Building the Kantorovich potential of five electrons on 9 sites of a triangular lattice

A finite lattice model has five electrons, at most one per site. Along two unit vectors at 60°, the sites are A (1,0), B (2,0), C (3,0), D (1,1), E (2,1), F (3,1), G (0,2), H (1,2), J (2,2):

  A B C
   D E F
  G H J

The softened Coulomb pair energy 300/√(r² + 9) is rounded to w = 95, 87, 83, 75 at squared distances r² = 1, 3, 4, 7. The mean occupations are ρ = A 0.25, B 0.75, C 0.4, D 0.95, E 0.95, F 0.3, G 0.25, H 0.75, J 0.4. A plan is a mixture of configurations (lists of occupied sites) with these means, and V is the least mean repulsion of any plan. No quantum state with these occupations has less.

The pair energies are
   B  C  D  E  F  G  H  J
A 95 83 95 87 75 87 83 75
B    95 95 95 87 83 87 83
C       87 95 95 75 83 87
D          95 83 95 95 87
E             95 87 95 95
F                75 87 95
G                   95 83
H                      95

Given any potential u on the sites, call a configuration's repulsion minus its sum of u its net energy. If c is the lowest of the 126 net energies, averaging gives V ≥ c + Σ u_i ρ_i. Start from u = 0. The lowest configuration is ACFGJ, so V ≥ c = 83 + 75 + 87 + 75 + 95 + 75 + 87 + 75 + 95 + 83 = 830.

If every lowest configuration has at most k electrons in a set S, but ρ(S) > k, raising u on S by δ gains δ(ρ(S) − k), until a fuller configuration ties. Each step scans many sets for an S with a large gain. It lists the configurations that are lowest, then one that ties with them soonest and its present net energy.
1. S = BCDEFHJ has ρ = 4.5 but gets 3 from ACFGJ. ACFHJ has 4 there, at 858, so δ = 28. Now u = (0, 28, 28, 28, 28, 28, 0, 28, 28), c = 746, V ≥ 872.
2. S = E has ρ = 0.95 but gets none from ACFGJ, ACFHJ, BCFGJ. ACEFH has 1 there, at 878 − 28 − 28 − 28 − 28 = 766, so δ = 20. Now u = (0, 28, 28, 28, 48, 28, 0, 28, 28), c = 746, V ≥ 891.
3. S = ABDEGH has ρ = 3.9 but gets at most 3 from ACEFH, ACEHJ, ACFGJ, ACFHJ, BCEGJ, BCFGJ, BEFGJ. ABEFH has 4 there, at 886 − 28 − 48 − 28 − 28 = 754, so δ = 8. Now u = (8, 36, 28, 36, 56, 28, 8, 36, 28), c = 722, V ≥ 898.2.
4. S = ABCD has ρ = 2.35 but gets at most 2 from ABEFH, ACEFH, ACEHJ, BCEGJ, BDEFH, BEFGH, BEFGJ. ABCHJ has 3 there, at 866 − 8 − 36 − 28 − 36 − 28 = 730, so δ = 8. Now u = (16, 44, 36, 44, 56, 28, 8, 36, 28), c = 706, V ≥ 901.
5. S = DEGHJ has ρ = 3.3 but gets at most 3 from ABCHJ, ABEFH, ACDEJ, ACDFH, ACEFH, ACEHJ, BCDEH, BCDEJ, BCDFH, BCDHJ, BCEGJ, BDEFH. BDEHJ has 4 there, at 922 − 44 − 44 − 56 − 36 − 28 = 714, so δ = 8. Now u = (16, 44, 36, 52, 64, 28, 16, 44, 36), c = 682, V ≥ 903.4.
6. S = ABDG has ρ = 2.2 but gets at most 2 from ACDEJ, ACEHJ, BCDEH, BCDEJ, BCDHJ, BCEGJ, BDEFH, BDEHJ, CDEGJ, CDEHJ. BCDGJ has 3 there, at 870 − 44 − 36 − 52 − 16 − 36 = 686, so δ = 4. Now u = (20, 48, 36, 56, 64, 28, 20, 44, 36), c = 674, V ≥ 904.2.
7. S = AGH has ρ = 1.25 but gets at most 1 from ACDEJ, BCDEH, BCDEJ, BCDGJ, BCDHJ, BCEGJ, BDEFG, BDEFH, BDEGJ, BDEHJ, CDEGJ. ABEHJ has 2 there, at 890 − 20 − 48 − 64 − 44 − 36 = 678, so δ = 4. Now u = (24, 48, 36, 56, 64, 28, 24, 48, 36), c = 670, V ≥ 905.2.

The lowest configurations can now be mixed into ρ, and such a plan attains the bound:
probability | configuration | repulsion | sum of u
0.3 | BDEFH | 95 + 95 + 87 + 87 + 95 + 83 + 95 + 95 + 95 + 87 = 914 | 244
0.25 | ACDEH | 83 + 95 + 87 + 83 + 87 + 95 + 83 + 95 + 95 + 95 = 898 | 228
0.2 | BDEGJ | 95 + 95 + 83 + 83 + 95 + 95 + 87 + 87 + 95 + 83 = 898 | 228
0.1 | BDEHJ | 95 + 95 + 87 + 83 + 95 + 95 + 87 + 95 + 95 + 95 = 922 | 252
0.05 | BCDEH | 95 + 95 + 95 + 87 + 87 + 95 + 83 + 95 + 95 + 95 = 922 | 252
0.05 | BCDHJ | 95 + 95 + 87 + 83 + 87 + 83 + 87 + 95 + 87 + 95 = 894 | 224
0.05 | BCEGJ | 95 + 95 + 83 + 83 + 95 + 75 + 87 + 87 + 95 + 83 = 878 | 208
Hence V = 0.3·914 + 0.25·898 + 0.2·898 + 0.1·922 + 0.05·922 + 0.05·894 + 0.05·878 = 905.2, which is 73.43 below the mean field, Σ_{i<j} w_ij ρ_i ρ_j ≈ 978.63. Relative to that 73.43, the gap was 102% initially, 19% after step 2, 5.7% after step 4 and 1.4% after step 6.

Other starting points would have given:
trial potential | u, rounded | lowest | V ≥ | gap
the Hartree potential Σ_{j≠i} w_ij ρ_j | 414, 388, 409, 375, 381, 413, 414, 388, 409 | ACFGJ | 729.3 | 240%
the Fermi–Amaldi potential, 4/5 of Σ_{j≠i} w_ij ρ_j | 331, 310, 327, 300, 305, 330, 331, 310, 327 | ACFGJ | 749.85 | 212%
the potential of ρ less the one unit of charge nearest the site (its own first) | 343, 364, 352, 370, 376, 347, 343, 364, 352 | ACEGJ | 899.9 | 7.2%